Is there a bond in the 10lφ state of LiH³⁺?

An electron in ℝ³ has H = −½Δ − 3/r_A − 1/r_B in atomic units, with A and B fixed R apart. In ξ = (r_A+r_B)/R and η = (r_B−r_A)/R, the level that becomes 10l in the united atom, 10lφ, has axial angular momentum m = 3, one node in ξ and 5 nodes in η. With its energy E(R), does W = E + 3/R have a well, or dip under its limit at infinite R?

Bounds are rounded outwards (lower ones down, upper ones up), with distances after "good to" rounded up. The percentage and the limit on t come from the printed numbers, and are rounded down.

The levels 5fφ, 6gφ, … differ only in η nodes and never cross. At large R the first 5 go to A's n = 5 to 9, so 10lφ ends at −9/200 on A, with n = 10 and parabolic numbers n₁ = 1, n₂ = 5. There W ≈ −0.04500 + 2/R − 20/R² + 50/(3R³) (uncertified), which repels at long range through the charges 1 and 2 of the fragments.

With E = −2p²/R², 2r_Ar_B(H−E) is the sum of X = −∂(ξ²−1)∂ + 9/(ξ²−1) + p²(ξ²−1) − 4Rξ on ξ > 1 and Y = −∂(1−η²)∂ + 9/(1−η²) + p²(1−η²) − 2Rη on |η| < 1. X's second eigenvalue α and Y's sixth β grow with p and cancel at the level, so 10lφ lies above a trial energy exactly when α + β > 0 there. On Laguerre and Legendre series, X and Y are diagonal plus a sum of squares. Dropping the squares beyond a cut gives exact floors under α and β, and zeroing the coefficients beyond it gives ceilings. At R = 54, cuts at N Laguerre and L Legendre terms give:
N | L | W ≥ | W ≤ | above −9/200?
3 | 7 | −0.0883 | −0.0044 | undecided
3 | 9 | −0.0570 | −0.0101 | undecided
4 | 11 | −0.0282 | −0.0138 | yes
4 | 13 | −0.0178 | −0.0150 | yes
5 | 15 | −0.0160 | −0.0155 | yes
5 | 17 | −0.0157 | −0.0155 | yes

By the virial theorem the product RE falls as R grows, with slope −⟨−½Δ⟩. So a floor under E at R keeps W ≥ −9/200 inwards as far as (RE + 3)/(−9/200). From R = 300:
E(300) ≥ −0.0486, so RW ≥ 300×(−0.0486) + 3 = −11.58, good to 258.
E(258) ≥ −0.0492, so RW ≥ 258×(−0.0492) + 3 = −9.6936, good to 216.
E(216) ≥ −0.0501, so RW ≥ 216×(−0.0501) + 3 = −7.8216, good to 174.
E(174) ≥ −0.0514, so RW ≥ 174×(−0.0514) + 3 = −5.9436, good to 133.
E(133) ≥ −0.0537, so RW ≥ 133×(−0.0537) + 3 = −4.1421, good to 93.
E(93) ≥ −0.0581, so RW ≥ 93×(−0.0581) + 3 = −2.4033, good to 54.
E(54) ≥ −0.0712, so RW ≥ 54×(−0.0712) + 3 = −0.8448, good to 19.
E(19) ≥ −0.0834, so RW ≥ 19×(−0.0834) + 3 = 1.4154, which isn't negative.
These 8 steps (0.1 s) prove W ≥ −9/200 for all R ≤ 300. They exclude neither a well above −9/200 nor one beyond 300. The 2/R alone would allow steps of 2/(9/200) ≈ 44.4; the first is 42, and the shortest but the last 35.

At R = 54, E ≤ −0.07113 lies at least 0.0261 under −9/200, which is at least 46.9% of the repulsion 3/54. Multiplying both charges by t and dividing R by t multiplies E by t² and the repulsion by t³, so 10lφ would dip under its limit for t < 0.469.